Do 5fπ and 5gφ cross in He⁺ beside an antiproton?

An electron in ℝ³ has H = −½Δ − 2/r_A + 1/r_B in atomic units, with A and B fixed R apart. In ξ = (r_A+r_B)/R and η = (r_B−r_A)/R, the level 5fπ has axial angular momentum m = 1, one node in ξ and 2 nodes in η, and 5gφ has m = 3, no node in ξ and one node in η (the names are those of the united atom). Are their energies E(R) ever equal?

Bounds are rounded outwards (lower ones down, upper ones up). The column "apart by at least" and the percentage come from the printed bounds.

5fπ starts from charge 1's 5f as −1/50 + (7.619×10⁻⁵)R². At large R, 5fπ becomes A's n = 5 parabolic state with n₁ = 1, n₂ = 2, at −2/25. There it is about −2/25 + 1/R + 15/(4R²) − 225/(4R³) − 1852/R⁴.
5gφ starts from charge 1's 5g as −1/50 − (1.616×10⁻⁵)R². At large R, 5gφ becomes A's n = 5 parabolic state with n₁ = 0, n₂ = 1, at −2/25. There it is about −2/25 + 1/R + 15/(4R²) − 225/(4R³) − 1746/R⁴.
These series put 5gφ lower at small R and 5fπ lower at large R.

With E = −2p²/R², 2r_Ar_B(H−E) is the sum of X = −∂(ξ²−1)∂ + m²/(ξ²−1) + p²(ξ²−1) − Rξ on ξ > 1 and Y = −∂(1−η²)∂ + m²/(1−η²) + p²(1−η²) − 3Rη on |η| < 1. 5gφ pairs X's lowest eigenvalue α with Y's second β, and 5fπ the second with the third. As α + β grows with p and vanishes at the level, a level is above a trial energy exactly when its α + β > 0 there. On Laguerre and Legendre series, X and Y are diagonal plus a sum of squares. Dropping the squares beyond a cut gives exact floors under α and β, and zeroing the coefficients beyond it gives ceilings.
At R = 20 and p = 2.645, 5gφ has α ≤ −9.78 and β ≤ 9.71, so α + β ≤ −0.07; 5fπ has α ≥ −5.57 and β ≥ 5.61, so α + β ≥ 0.04. So 5gφ < −2(2.645/20)² < 5fπ.
At R = 30 and p = 4.579, 5gφ has α ≥ −2.171 and β ≥ 2.177, so α + β ≥ 0.006; 5fπ has α ≤ 1.76 and β ≤ −1.77, so α + β ≤ −0.01. So 5fπ < −2(4.579/30)² < 5gφ.
Hence they cross between 20 and 30. At 30, cuts at N Laguerre and L Legendre terms give:
N | L | 5fπ | 5gφ | apart by at least | time
3 | 4 | [−0.203, −0.007] | [−0.156, −0.027] | overlap | 30 ms
3 | 6 | [−0.114, −0.027] | [−0.068, −0.042] | overlap | 20 ms
3 | 8 | [−0.0572, −0.0416] | [−0.0511, −0.0462] | overlap | 20 ms
3 | 10 | [−0.0492, −0.0461] | [−0.0467, −0.0465] | overlap | 20 ms
3 | 12 | [−0.046686, −0.046607] | [−0.046587, −0.046585] | 0.00002 | 20 ms
3 | 14 | [−0.0466197, −0.0466183] | [−0.0465859, −0.0465858] | 0.0000324 | 20 ms

Bisecting [20, 30], with cuts that enclose each level to 1/30 of their difference before rounding:
R | 5gφ | 5fπ | lower | N, L (each the larger of the two levels')
25 | [−0.0413345, −0.0413343] | [−0.0413371, −0.0413369] | 5fπ | 3, 14
22 | [−0.037687, −0.037685] | [−0.037616, −0.037613] | 5gφ | 3, 13
24 | [−0.040157, −0.040156] | [−0.040143, −0.040142] | 5gφ | 3, 14
24.5 | [−0.0407508, −0.0407506] | [−0.0407455, −0.0407454] | 5gφ | 3, 14
24.8 | [−0.04110214, −0.04110213] | [−0.04110177, −0.04110175] | 5gφ | 3, 15
24.9 | [−0.0412185, −0.0412184] | [−0.0412196, −0.0412195] | 5fπ | 3, 15
24.85 | [−0.04116036, −0.04116035] | [−0.04116074, −0.04116072] | 5fπ | 3, 15
A crossing lies in [24.8, 24.85], a range of 0.20%. The product RE falls as R grows, by the virial theorem, so the energy there is between 24.85×(−0.041161)/24.8 ≥ −0.04125 and 24.8×(−0.041102)/24.85 ≤ −0.04101, using long cuts for 5gφ's floor at 24.85 and its ceiling at 24.8.

There, uncertified, 5gφ has kinetic energy 0.07004, ⟨ξ⟩ = 1.62 and ⟨η⟩ = 0.54 in its eigenfunctions of X and Y, and 5fπ has 0.07041, 1.57 and 0.53, so the slopes differ by 0.00037/24.8 ≈ 1.5×10⁻⁵.

An attempt to exclude further crossings beyond 30, from the fall of RE on short stretches, didn't finish within 800 of them.